Order of two Bloch levels at R in a tetragonal lattice with space group P4̄2m

A particle in the infinite continuum has H = −∇² + V, with

V = −0.2 C₁ − 0.2 C₂ − 0.2 C₃ + 0.2 C₄
C₁ = cos z
C₂ = cos x + cos y
C₃ = cos x cos z + cos y cos z
C₄ = sin x sin y sin z

The coordinates are the phases bᵢ·r of the cell's reciprocal basis, so ∇² = ∂x² + ∂y² + 0.75∂z², with energies in units of ħ²b₁²/2m. Reciprocal vectors G = (h, j, l) have integer entries, and |G|² = h² + j² + 0.75l².

At Bloch vector k = (1/2, 0, 1/2), sector A is odd under (x, y, z) → (−x, −y, z) and (x, −y, −z). Sector B is even under (−x, −y, z), and odd under (−x, y, −z). Bound their lowest levels, E_A and E_B, and Δ = E_B − E_A.

Bounds are rounded outwards (lower ones down, upper ones up), and each term in a sum's upper bound is rounded up. Percentages, and bounds on Δ for this V, come from the printed numbers.

Term by term V ≥ −(0.2×1 + 0.2×2 + 0.2×2 + 0.2×1) = −1.2, and subdividing the cell proves V ≥ v = −1.01.

Sector A has symmetrized waves of kinetic energy 0.4375, 1.4375, 1.4375, …, of which ten are needed.

function | kinetic energy t | mean square
f₁ = sin(x/2) sin(z/2) | 0.4375 | 1/4
f₂ = sin(x/2) cos y sin(z/2) | 1.4375 | 1/8
f₃ = cos(x/2) sin y cos(z/2) | 1.4375 | 1/8
f₄ = sin(x/2) sin(3z/2) | 1.9375 | 1/4
f₅ = sin(3x/2) sin(z/2) | 2.4375 | 1/4
f₆ = sin(x/2) cos y sin(3z/2) | 2.9375 | 1/8
f₇ = cos(x/2) sin y cos(3z/2) | 2.9375 | 1/8
f₈ = cos(3x/2) sin y cos(z/2) | 3.4375 | 1/8
f₉ = sin(3x/2) sin(3z/2) | 3.9375 | 1/4
f₁₀ = cos(3x/2) sin y cos(3z/2) | 4.9375 | 1/8

C₁f₁ = −(1/2) f₁ + (1/2) f₄
C₂f₁ = −(1/2) f₁ + f₂ + (1/2) f₅
C₃f₁ = (1/4) f₁ − (1/2) f₂ − (1/4) f₄ − (1/4) f₅ + (1/2) f₆ + (1/4) f₉
C₄f₁ = (1/4) f₃ − (1/4) f₇ − (1/4) f₈ + (1/4) f₁₀
Vf₁ = 0.15 f₁ − 0.1 f₂ + 0.05 f₃ − 0.05 f₄ − 0.05 f₅ − 0.1 f₆ − 0.05 f₇ − 0.05 f₈ − 0.05 f₉ + 0.05 f₁₀

So f₁ has energy θ = 0.4375 + 0.15 = 0.5875, and squared couplings (after normalization) w₂ = 0.1²/2 = 0.005, w₃ = 0.05²/2 = 0.00125, w₄ = 0.05² = 0.0025, w₅ = 0.05² = 0.0025, w₆ = 0.1²/2 = 0.005, w₇ = 0.05²/2 = 0.00125, w₈ = 0.05²/2 = 0.00125, w₉ = 0.05² = 0.0025 and w₁₀ = 0.05²/2 = 0.00125. W = V − v is nonnegative with mean 1.16 in f₁, so Cauchy–Schwarz gives W ≥ |Wf₁⟩⟨Wf₁|/⟨f₁, Wf₁⟩ (Aronszajn). This rank-one term lifts the lowest level of −∇² + v from −0.5725 to at least E, for any E between that and the next level, 0.4275, at which Σ w/(t + v − E) ≤ 1.16²/(E + 0.5725) − 1.16. At E = 0.39 the left side is 0.00625/0.0375 + 0.0025/0.5375 + 0.0025/1.0375 + 0.00625/1.5375 + 0.00125/2.0375 + 0.0025/2.5375 + 0.00125/3.5375 ≤ 0.167 + 0.005 + 0.003 + 0.005 + 0.001 + 0.001 + 0.001 = 0.183 and the right is at least 0.238, so E_A ≥ 0.39. V averages 0.15 in f₂, so f₁ + u f₂ has energy (0.5875 − 0.1 u + 0.79375 u²)/(1 + 0.5 u²), and u = 0.1 gives E_A ≤ 0.59.

Sector B starts at t = 0.4375, 1.4375, 1.4375, …, of which ten are needed.

function | t | mean square
g₁ = cos(x/2) sin(z/2) | 0.4375 | 1/4
g₂ = sin(x/2) sin y cos(z/2) | 1.4375 | 1/8
g₃ = cos(x/2) cos y sin(z/2) | 1.4375 | 1/8
g₄ = cos(x/2) sin(3z/2) | 1.9375 | 1/4
g₅ = cos(3x/2) sin(z/2) | 2.4375 | 1/4
g₆ = sin(x/2) sin y cos(3z/2) | 2.9375 | 1/8
g₇ = cos(x/2) cos y sin(3z/2) | 2.9375 | 1/8
g₈ = sin(3x/2) sin y cos(z/2) | 3.4375 | 1/8
g₉ = cos(3x/2) sin(3z/2) | 3.9375 | 1/4
g₁₀ = sin(3x/2) sin y cos(3z/2) | 4.9375 | 1/8

C₁g₁ = −(1/2) g₁ + (1/2) g₄
C₂g₁ = (1/2) g₁ + g₃ + (1/2) g₅
C₃g₁ = −(1/4) g₁ − (1/2) g₃ + (1/4) g₄ − (1/4) g₅ + (1/2) g₇ + (1/4) g₉
C₄g₁ = (1/4) g₂ − (1/4) g₆ + (1/4) g₈ − (1/4) g₁₀
Vg₁ = 0.05 g₁ + 0.05 g₂ − 0.1 g₃ − 0.15 g₄ − 0.05 g₅ − 0.05 g₆ − 0.1 g₇ + 0.05 g₈ − 0.05 g₉ − 0.05 g₁₀

Here θ = 0.4375 + 0.05 = 0.4875, and w₂ = 0.05²/2 = 0.00125, w₃ = 0.1²/2 = 0.005, w₄ = 0.15² = 0.0225, w₅ = 0.05² = 0.0025, w₆ = 0.05²/2 = 0.00125, w₇ = 0.1²/2 = 0.005, w₈ = 0.05²/2 = 0.00125, w₉ = 0.05² = 0.0025 and w₁₀ = 0.05²/2 = 0.00125. Now W has mean 1.06, and E = 0.36 lies between −0.5725 and 0.4275. The sum is 0.00625/0.0675 + 0.0225/0.5675 + 0.0025/1.0675 + 0.00625/1.5675 + 0.00125/2.0675 + 0.0025/2.5675 + 0.00125/3.5675 ≤ 0.093 + 0.040 + 0.003 + 0.004 + 0.001 + 0.001 + 0.001 = 0.143, against 1.06²/0.9325 − 1.06 ≥ 0.144, so E_B ≥ 0.36. V averages −0.1 in g₄, so g₁ + u g₄ has energy (0.4875 − 0.3 u + 1.8375 u²)/(1 + u²), and u = 0.11 gives E_B ≤ 0.48.

So far −0.23 ≤ Δ ≤ 0.09, which leaves the order open. Now let P project on a sector's n functions of least kinetic energy, listed above or not. Ritz's upper bound ignores the rest. Schur's lower bound keeps the couplings to them, but lowers V to −1.01 among them. Aronszajn's lowers W = V + 1.01 ≥ 0 to WP(PWP)⁻¹PW, and also bounds the second level, which Temple's inequality needs.

sector | n | Ritz (upper) | Schur | Aronszajn | Temple | (upper − best lower)/splitting | time
A | 1 | 0.59 | 0.39 | 0.39 | no bound | 171% | 5 ms
A | 3 | 0.581 | 0.561 | 0.562 | 0.532 | 16% | 6 ms
A | 7 | 0.5739 | 0.5714 | 0.5714 | 0.5633 | 2.1% | 6 ms
A | 19 | 0.572135 | 0.572121 | 0.572121 | 0.571995 | 0.012% | 8 ms
A | 46 | 0.57212299 | 0.57212284 | 0.57212284 | 0.57212045 | 0.00013% | 12 ms
B | 1 | 0.49 | 0.35 | 0.36 | no bound | 111% | 5 ms
B | 3 | 0.482 | 0.422 | 0.426 | 0.403 | 48% | 5 ms
B | 7 | 0.4578 | 0.4545 | 0.4545 | 0.4495 | 2.8% | 5 ms
B | 19 | 0.455449 | 0.455412 | 0.455413 | 0.455241 | 0.031% | 7 ms
B | 46 | 0.45541766 | 0.45541745 | 0.45541745 | 0.45541553 | 0.00018% | 11 ms

Hence −0.11670554 ≤ Δ ≤ −0.11670518, and B is lower. Among all the levels at this k (uncertified), E_A is band 4 and E_B is band 3.

First-order perturbation theory gives Δ = −0.1. Second order gives 0.5875 − 0.00625/1 − 0.0025/1.5 − 0.0025/2 − 0.00625/2.5 − 0.00125/3 − 0.0025/3.5 − 0.00125/4.5 ≈ 0.5744 for A, which is provably too high, by about 2.0% of |Δ|. For B it gives 0.4875 − 0.00625/1 − 0.0225/1.5 − 0.0025/2 − 0.00625/2.5 − 0.00125/3 − 0.0025/3.5 − 0.00125/4.5 ≈ 0.4611, which is provably too high, by about 4.9% of |Δ|.

By Hellmann–Feynman, ⟨C⟩ is a level's slope in that term's amplitude. The means in the converged states are uncertified, and the last column is proved.

term | mean in f₁ | in state A | in g₁ | in state B | Δ without the term
C₁ | −1/2 | −0.45 | −1/2 | −0.37 | [−0.102, −0.101]
C₂ | −1/2 | −0.36 | 1/2 | 0.65 | [0.0858, 0.0859]
C₃ | 1/4 | 0.19 | −1/4 | −0.21 | [−0.199, −0.198]
C₄ | 0 | −0.03 | 0 | −0.03 | [−0.118, −0.117]

Removing C₂ reverses the order.